A ring of 26 squares around 1/3 of a flux quantum

· · · · · · A ·
· B C D E F G H
· I J K ○ L M ·
· N O P Q R S ·
T U V W X Y Z ·

A flux f = 1/3 threads the hole ○, and the lettered unit squares are field-free, with Neumann walls. Bound the lowest eigenvalue λ₁ of the continuum magnetic Laplacian.

Bounds, including those on the difference between two levels, are rounded outwards (lower ones down, upper ones up). Gaps and that difference come from the printed bounds.

For an upper bound, let ψ have constant modulus, and let its phase change only across the strips from the hole to the outside: E of length 1; LM and QX of length 2; IJK of length 3. They add like resistors, to Σ1/length = 7/3, so λ₁ ≤ (2π/3)²/(26×7/3) ≤ 0.0724.

From below, split ψ into its means on the squares and a remainder, which costs at least π². That gives 1/λ₁ ≤ 1/a + 1/π², where a is the lowest level of the squares' graph Laplacian, with the phase 2π/3 on PQ and WX. Less 0.0275, that matrix has these Gaussian pivots:

square | neighbours | diagonal | pivot
A | G | 0.9725 | 0.973
B | C I | 1.9725 | 1.972
C | B D J | 2.9725 | 2.466
D | C E K | 2.9725 | 2.567
E | D F | 1.9725 | 1.583
F | E G L | 2.9725 | 2.341
G | A F H M | 3.9725 | 2.517
H | G | 0.9725 | 0.575
I | B J N | 2.9725 | 2.339
J | C I K O | 3.9725 | 2.815
K | D J P | 2.9725 | 1.878
L | F M R | 2.9725 | 2.406
M | G L S | 2.9725 | 1.598
N | I O U | 2.9725 | 2.397
O | J N P V | 3.9725 | 2.840
P | K O Q W | 3.9725 | 2.799
Q | P R X | 2.9725 | 2.615
R | L Q S Y | 3.9725 | 3.000
S | M R Z | 2.9725 | 1.746
T | U | 0.9725 | 0.973
U | N T V | 2.9725 | 1.388
V | O U W | 2.9725 | 1.409
W | P V X | 2.9725 | 1.331
X | Q W Y | 2.9725 | 1.322
Y | R X Z | 2.9725 | 1.365
Z | S Y | 1.9725 | 0.0016

All 26 are positive, so a > 0.0275 and λ₁ ≥ 0.0274. On Crouzeix–Raviart triangles of diameter h:

h | edges | Liu's bound | linear Ritz | gap/Ritz | time
1 | 171 | 0.0295 | 0.0363 | 19% | 20 ms
1/2 | 654 | 0.0312 | 0.0340 | 8.2% | 40 ms
1/4 | 2556 | 0.0320 | 0.0332 | 3.6% | 70 ms
1/8 | 10104 | 0.03235 | 0.03279 | 1.3% | 0.4 s

Given Liu's bound on a higher level, Lehmann–Goerisch with quartic elements encloses two.

f | graph bound | given | λ₁ | λ₂ | strips' bound
1/16 | 0.00104 | λ₃ ≥ 0.429 | 0.001258 to 0.001259 | 0.1726 to 0.1727 | 3π²/11648 ≤ 0.00255
1/8 | 0.00418 | λ₃ ≥ 0.431 | 0.004989 to 0.004991 | 0.1666 to 0.1667 | 3π²/2912 ≤ 0.0102
1/4 | 0.0161 | λ₃ ≥ 0.438 | 0.01922 to 0.01923 | 0.1456 to 0.1457 | 3π²/728 ≤ 0.0407
1/3 | 0.0274 | λ₃ ≥ 0.442 | 0.03256 to 0.03257 | 0.1277 to 0.1278 | 2π²/273 ≤ 0.0724
3/8 | 0.0334 | λ₃ ≥ 0.443 | 0.03970 to 0.03972 | 0.1187 to 0.1188 | 27π²/2912 ≤ 0.0916
7/16 | 0.0417 | λ₃ ≥ 0.445 | 0.04938 to 0.04939 | 0.1072 to 0.1073 | 21π²/1664 ≤ 0.125
1/2 | 0.0454 | λ₃ ≥ 0.446 | 0.05382 to 0.05383 | 0.1021 to 0.1022 | 3π²/182 ≤ 0.163

At f = 1/2 they avoid crossing by 0.0482 to 0.0484, and the lower quartic state has these probabilities, in percent and uncertified:

  ·   ·   ·   ·   ·   · 1.3   ·
  · 5.1 4.1 2.2 0.3 0.6 1.4 1.6
  · 5.6 4.8 3.7   ○ 1.7 2.0   ·
  · 6.3 5.7 4.9 4.2 3.2 3.0   ·
7.5 6.9 6.2 5.4 4.6 4.0 3.7   ·